Weighted clusters for the spin-1 bilinear-biquadratic model on the pendant-spin lonsdaleite lattice, J = (1, 1, 1), b = −1

Spins 1 sit on the infinite lonsdaleite lattice with one extra site hanging from every site. Its 3D cell has eight sites (A1 to A4, B1 to B4), and A2(−1,0,0) is A2 shifted by (−1,0,0) cells. Each cell's twelve bonds form three symmetry classes:
class 1, J₁ = 1: A1–A2, A1–A2(−1,0,0), A1–A2(0,1,0), A3–A4, A3–A4(−1,0,0), A3–A4(0,1,0) (making sheets)
class 2, J₂ = 1: A1–A3, A2–A4(0,0,−1) (making dimers)
class 3, J₃ = 1: A1–B1, A2–B3, A3–B4, A4–B2 (to the pendant sites, making dimers)
H = Σ J [Sᵢ·Sⱼ + b (Sᵢ·Sⱼ)²] counts each bond once, with b = −1 and ħ = 1. Bound the ground-state energy per site, e.

Bounds are rounded outwards (lower ones down, upper ones up). Unless stated otherwise, gaps and percentages come from the printed numbers.

Let c₁, c₂, c₃ be the means of ⟨S·S⟩ over each class and q₁, q₂, q₃ those of ⟨(S·S)²⟩ over each class. Then e = 0.75 c₁ + 0.25 c₂ + 0.5 c₃ − 0.75 q₁ − 0.25 q₂ − 0.5 q₃. One bond has S·S = −2, −1, 1 at total spin 0, 1, 2, with levels −6, −2, 0. Term by term, e ≥ −(3/2) × 6 = −9.0000.

Any state bounds e from above. These repeat a unit along the given cell vectors, perhaps with commuting or disjoint gates on top, so that interval arithmetic can evaluate them on the infinite lattice.
optimized unit | repeated by | e ≤
eight unentangled spins | (1,0,0) (0,1,0) (0,0,1) | −4.5 + 10⁻⁶
one 10-site and one 6-site cluster | (1,2,0) (1,0,0) (0,0,1) | −4.9099
two 8-site clusters joined by three 3-site gates | (1,2,0) (1,1,−1) (1,0,0) | −4.9878

For Anderson's cluster bound, spread one cell's total couplings, 6 for c₁, 2 for c₂, 4 for c₃, −6 for q₁, −2 for q₂ and −4 for q₃, over the matching terms in a cluster, to make an operator W. Averaged over its symmetry copies, ⟨W⟩ = 8e in the ground state, so e ≥ λ/8 for its lowest eigenvalue λ. The weights can be tuned, and other terms added with weights that cancel over equivalent places, since neither changes that average. These are five of 24 clusters tried with tuned weights, each the best trade-off of bound and simplicity in its size range, except IV, picked as a weaker contrast:
I, a class-3 bond with three of its four neighbours: A1, B1, A3, A2(−1,0,0), A2(0,1,0)
II, A1 with its five neighbours: A1, A3, B1, A2, A2(−1,0,0), A2(0,1,0)
III, A1 with its five neighbours and two further sites: A1, A2, A3, A2(−1,0,0), A2(0,1,0), B1, B3(−1,0,0), B3(0,1,0)
IV, A1 with four of its five neighbours and three further sites: A1, B1, A2, A2(−1,0,0), A2(0,1,0), A4(0,0,−1), A4(−1,0,−1), A4(0,1,−1)
V, A1 with its five neighbours and four further sites: A1, A3, B1, B4, A2, A2(−1,0,0), A2(0,1,0), B3, B3(−1,0,0), B3(0,1,0)

The table has certified lower bounds on e, with the number of free weights in brackets. The gap is from a row's best bound to the best trial state's energy, relative to 2.9878, that state's depth below the infinite-temperature energy −2.
cluster | sites | bonds by class | equal weights | tuned weights | added pair terms | added four-site terms | gap | seconds
I | 5 | 2+1+1 | −5.5212 | none free | none free | none free | 18% | <0.1
II | 6 | 3+1+1 | −5.3714 | none free | none free | none free | 13% | <0.1
III | 8 | 3+1+3 | −5.6195 | −5.3252 (4) | −5.3074 (14) | −5.3068 (51) | 11% | 6
IV | 8 | 3+3+1 | −5.8861 | none free | −5.8843 (2) | −5.8842 (4) | 30% | 0.6
V | 10 | 3+1+5 | −5.5692 | −5.3047 (4) | −5.2950 (8) | not run | 10% | 28
On V, tuned weights close 45% of the gap from −5.5692 and added pair terms 1.7%. The 6 sites of II beat the 8 of IV by 0.5128.

Number the sites of III from 1 to 8. Each row's terms share its weight evenly.
for | terms | equal weight | mean in a ground state of that W | tuned weight
c₁ | 1–2 | 2 | −1.270 | 1.3
c₁ | 1–4, 1–5 | 4 | −0.801 | 4.7
c₂ | 1–3 | 2 | −1.270 | 2
c₃ | 1–6 | 4/3 | −0.995 | 4.8
c₃ | 4–7, 5–8 | 8/3 | −1.810 | −0.8
q₁ | 1–2 | −2 | 2.548 | −2.3
q₁ | 1–4, 1–5 | −4 | 2.008 | −3.7
q₂ | 1–3 | −2 | 2.548 | −2
q₃ | 1–6 | −4/3 | 2.149 | −2.5
q₃ | 4–7, 5–8 | −8/3 | 3.535 | −1.5
Equal weights let q₃ be 2.149 on 1–6 but 3.535 on the equivalent 4–7. Tuning gives these two terms the weights −2.5 and −0.75, and both means become 2.777 in a mixture of the tuned W's lowest states. For total Sᶻ = 0, 1, 2, 3, 4, W's lowest levels are −42.6022, −42.6022, −42.6022, −42.3844, −42.3844, and no other sector goes below the least of them. With these rounded weights, interval Cholesky factorization proves W ≥ −42.6022, so e ≥ −5.3253. The table's −5.3252 comes from a separate certificate, with the weights tuned to seven decimals.

That optimum still tells apart operators that the lattice makes equivalent. Added terms equalize the sets (a) and (b) in turn, each the best of up to four tried, using three of the ten further free weights.
set | added terms | mean just before its turn | weight
(a) | S·S on 2–3 | 0.984 | 1.3
(a) | S·S on 3–4, 3–5 | 0.932 | −1.3
(b) | S·S on 1–7, 1–8 | 0.878 | −4.3
(b) | S·S on 2–6 | 0.919 | 1
(b) | S·S on 4–6, 5–6 | 0.903 | 3.3
The ten earlier weights are now 2.3, 3.7, 2, 4.7, −0.7, −1.8, −4.2, −2, −2.3, −1.7. With this rounding, W ≥ −42.4752, so e ≥ −5.3094, a gain of 0.0159. With unrounded weights, the two steps bring 49% and 51% of the gain. The table's −5.3074 comes from a separate certificate, with all 14 free weights tuned to seven decimals.

The best lower bound is the table's entry for V with added pair terms, whose certificate isn't printed. So −5.2950 ≤ e ≤ −4.9878, which is 0.4878 to 0.7950 below the unentangled state's −4.5.
uncertified mean | optimum of cluster V | best trial state | difference × coefficient in e
c₁ | −1.0486 | −0.9554 | 0.0699
c₂ | −1.0485 | −0.8049 | 0.0609
c₃ | −1.4177 | −1.4182 | −0.0003
q₁ | 2.1780 | 2.0586 | 0.0896
q₂ | 2.1779 | 1.8685 | 0.0774
q₃ | 2.7190 | 2.6997 | 0.0097
The last column adds up to 0.3072, which is cluster V's gap.

Retuning cluster III, without added terms, at other values of b gives these bounds, beside some of its uncertified means:
b | e ≥ | q₁ | q₂ | q₃
−1.75 | −8.0215 | 2.17 | 2.21 | 2.87
−1.5 | −7.1193 | 2.17 | 2.21 | 2.84
−1.25 | −6.2203 | 2.17 | 2.21 | 2.81
−0.75 | −4.4355 | 2.17 | 2.20 | 2.73
−0.5 | −3.5531 | 2.17 | 2.20 | 2.67
0 | −1.8249 | 2.14 | 2.15 | 2.49
Used as a trial state at another b, the original ground state has energy e + (0.75 q₁ + 0.25 q₂ + 0.5 q₃)(b + 1), which can't be below that row's bound. Since e ≤ −4.9878, b = 0 gives 0.75 q₁ + 0.25 q₂ + 0.5 q₃ ≥ (−1.8249 + 4.9878)/1 ≥ 3.162 and b = −1.75 gives 0.75 q₁ + 0.25 q₂ + 0.5 q₃ ≤ (−8.0215 + 4.9878)/(−0.75) ≤ 4.045.